The curvature of the energy in N for hard-core bosons on a triangle with a tail

The bonds ⟨ij⟩ are 1–2, 1–3, 2–3, 3–4. N bosons, at most one to a site, have H = Σ [V nᵢnⱼ − t(bᵢ†bⱼ + bⱼ†bᵢ)]. With E(N) the lowest eigenvalue, is G = E(N + 1) + E(N − 1) − 2E(N) positive?
  (a) N = 2; t = 2; V = −1
  (b) N = 2; t = 3; V = 4
  (c) N = 2; t = 2; V = 1

Bounds are rounded outwards (lower ones down, upper ones up). Percentages come from the rounded numbers as printed.

(a) Take N = 1. No off-diagonal element is positive, so by Perron–Frobenius some ground state is nonnegative and has every symmetry. Up to the site permutation (1 2), the amplitudes (with their weights) are ψ₁ on 1000 (2), ψ₂ on 0010 (1), ψ₃ on 0001 (1). The weight w counts the configurations that share an amplitude. H is symmetric for the squared norm Σ wψ², and ⟨H⟩ = Σ wψ(Hψ)/Σ wψ². On the amplitudes, H acts as
  (Hψ)₁ = −2ψ₁ − 2ψ₂
  (Hψ)₂ = −4ψ₁ − 2ψ₃
  (Hψ)₃ = −2ψ₂
For any positive ψ, the lowest level is a weighted average of the entry-by-entry ratios Hψ/ψ, as the overlap of ψ with that nonnegative ground state shows. So the least ratio is a lower bound (Barta), while ⟨H⟩ is an upper bound. ψ = (29, 34, 16) gives Hψ = (−126, −148, −68), with ratios of about −4.34, −4.35, −4.25. The least gives E(1) ≥ −74/17 ≥ −4.3530, and ⟨H⟩ = (−7308 − 5032 − 1088)/(1682 + 1156 + 256) = −6714/1547 ≤ −4.3400.

Take N = 2. The amplitudes (with their weights) are ψ₁ on 1100 (1), ψ₂ on 1010 (2), ψ₃ on 1001 (2), ψ₄ on 0011 (1). Now
  (Hψ)₁ = −ψ₁ − 4ψ₂
  (Hψ)₂ = −2ψ₁ − 3ψ₂ − 2ψ₃
  (Hψ)₃ = −2ψ₂ − 2ψ₃ − 2ψ₄
  (Hψ)₄ = −4ψ₃ − ψ₄
ψ = (29, 37, 29, 23) gives Hψ = (−177, −227, −178, −139), with ratios of about −6.10, −6.14, −6.14, −6.04. The least gives E(2) ≥ −178/29 ≥ −6.1380, and ⟨H⟩ = (−5133 − 16798 − 10324 − 3197)/(841 + 2738 + 1682 + 529) ≤ −6.1229.

Take N = 3. The amplitudes (with their weights) are ψ₁ on 1110 (1), ψ₂ on 1101 (1), ψ₃ on 1011 (2). Now
  (Hψ)₁ = −3ψ₁ − 2ψ₂
  (Hψ)₂ = −2ψ₁ − ψ₂ − 4ψ₃
  (Hψ)₃ = −2ψ₂ − 4ψ₃
ψ = (13, 20, 19) gives Hψ = (−79, −122, −116), with ratios of about −6.08, −6.1, −6.11. The least gives E(3) ≥ −116/19 ≥ −6.1053, and ⟨H⟩ = (−1027 − 2440 − 4408)/(169 + 400 + 722) = −7875/1291 ≤ −6.0999.

Hence G ≥ −6.1053 − 4.353 − 2·(−6.1229) = 1.7875 and G ≤ −6.0999 − 4.34 − 2·(−6.138) = 1.8361, a range of 2.7% of the uncertified numerical value 1.806. So G > 0, and at any chemical potential μ strictly between −1.7699 and 0.0176, E − μN is lower at N = 2 than at 1 or 3.

(b) Take N = 1. Up to the site permutation (1 2), the amplitudes (with their weights) are ψ₁ on 1000 (2), ψ₂ on 0010 (1), ψ₃ on 0001 (1). Now
  (Hψ)₁ = −3ψ₁ − 3ψ₂
  (Hψ)₂ = −6ψ₁ − 3ψ₃
  (Hψ)₃ = −3ψ₂
ψ = (29, 34, 16) gives Hψ = (−189, −222, −102), with ratios of about −6.52, −6.53, −6.375. The least gives E(1) ≥ −111/17 ≥ −6.5295, and ⟨H⟩ = (−10962 − 7548 − 1632)/(1682 + 1156 + 256) ≤ −6.5100.

Take N = 2. The amplitudes (with their weights) are ψ₁ on 1100 (1), ψ₂ on 1010 (2), ψ₃ on 1001 (2), ψ₄ on 0011 (1). Now
  (Hψ)₁ = 4ψ₁ − 6ψ₂
  (Hψ)₂ = −3ψ₁ + ψ₂ − 3ψ₃
  (Hψ)₃ = −3ψ₂ − 3ψ₃ − 3ψ₄
  (Hψ)₄ = −6ψ₃ + 4ψ₄
ψ = (8, 13, 24, 14) gives Hψ = (−46, −83, −153, −88), with ratios of about −5.75, −6.38, −6.375, −6.29. The least gives E(2) ≥ −83/13 ≥ −6.3847, and ⟨H⟩ = (−368 − 2158 − 7344 − 1232)/(64 + 338 + 1152 + 196) = −6.344.

Take N = 3. The amplitudes (with their weights) are ψ₁ on 1110 (1), ψ₂ on 1101 (1), ψ₃ on 1011 (2). Now
  (Hψ)₁ = 12ψ₁ − 3ψ₂
  (Hψ)₂ = −3ψ₁ + 4ψ₂ − 6ψ₃
  (Hψ)₃ = −3ψ₂ + 5ψ₃
ψ = (10, 40, 23) gives Hψ = (0, −8, −5), with ratios of about 0, −0.2, −0.22. The least gives E(3) ≥ −5/23 ≥ −0.2174, and ⟨H⟩ = (−320 − 230)/(100 + 1600 + 1058) = −275/1379 ≤ −0.1994.

Hence G ≥ −0.2174 − 6.5295 − 2·(−6.344) = 5.9411 and G ≤ −0.1994 − 6.51 − 2·(−6.3847) = 6.06, a range of 2.0% of the numerical value 5.981. So G > 0, and at any chemical potential μ strictly between 0.1855 and 6.1266, E − μN is lower at N = 2 than at 1 or 3.

(c) Take N = 1. Up to the site permutation (1 2), the amplitudes (with their weights) are ψ₁ on 1000 (2), ψ₂ on 0010 (1), ψ₃ on 0001 (1). Now
  (Hψ)₁ = −2ψ₁ − 2ψ₂
  (Hψ)₂ = −4ψ₁ − 2ψ₃
  (Hψ)₃ = −2ψ₂
ψ = (29, 34, 16) gives Hψ = (−126, −148, −68), with ratios of about −4.34, −4.35, −4.25. The least gives E(1) ≥ −74/17 ≥ −4.3530, and ⟨H⟩ = (−7308 − 5032 − 1088)/(1682 + 1156 + 256) = −6714/1547 ≤ −4.3400.

Take N = 2. The amplitudes (with their weights) are ψ₁ on 1100 (1), ψ₂ on 1010 (2), ψ₃ on 1001 (2), ψ₄ on 0011 (1). Now
  (Hψ)₁ = ψ₁ − 4ψ₂
  (Hψ)₂ = −2ψ₁ − ψ₂ − 2ψ₃
  (Hψ)₃ = −2ψ₂ − 2ψ₃ − 2ψ₄
  (Hψ)₄ = −4ψ₃ + ψ₄
ψ = (15, 22, 28, 19) gives Hψ = (−73, −108, −138, −93), with ratios of about −4.87, −4.91, −4.93, −4.89. The least gives E(2) ≥ −69/14 ≥ −4.9286, and ⟨H⟩ = (−1095 − 4752 − 7728 − 1767)/(225 + 968 + 1568 + 361) = −7671/1561 ≤ −4.9141.

Take N = 3. The amplitudes (with their weights) are ψ₁ on 1110 (1), ψ₂ on 1101 (1), ψ₃ on 1011 (2). Now
  (Hψ)₁ = 3ψ₁ − 2ψ₂
  (Hψ)₂ = −2ψ₁ + ψ₂ − 4ψ₃
  (Hψ)₃ = −2ψ₂
ψ = (14, 39, 29) gives Hψ = (−36, −105, −78), with ratios of about −2.57, −2.69, −2.69. The least gives E(3) ≥ −35/13 ≥ −2.6924, and ⟨H⟩ = (−504 − 4095 − 4524)/(196 + 1521 + 1682) = −3041/1133 ≤ −2.6840.

Hence G ≥ −2.6924 − 4.353 − 2·(−4.9141) = 2.7828 and G ≤ −2.684 − 4.34 − 2·(−4.9286) = 2.8332, a range of 1.8% of the numerical value 2.804. So G > 0, and at any chemical potential μ strictly between −0.5611 and 2.2217, E − μN is lower at N = 2 than at 1 or 3.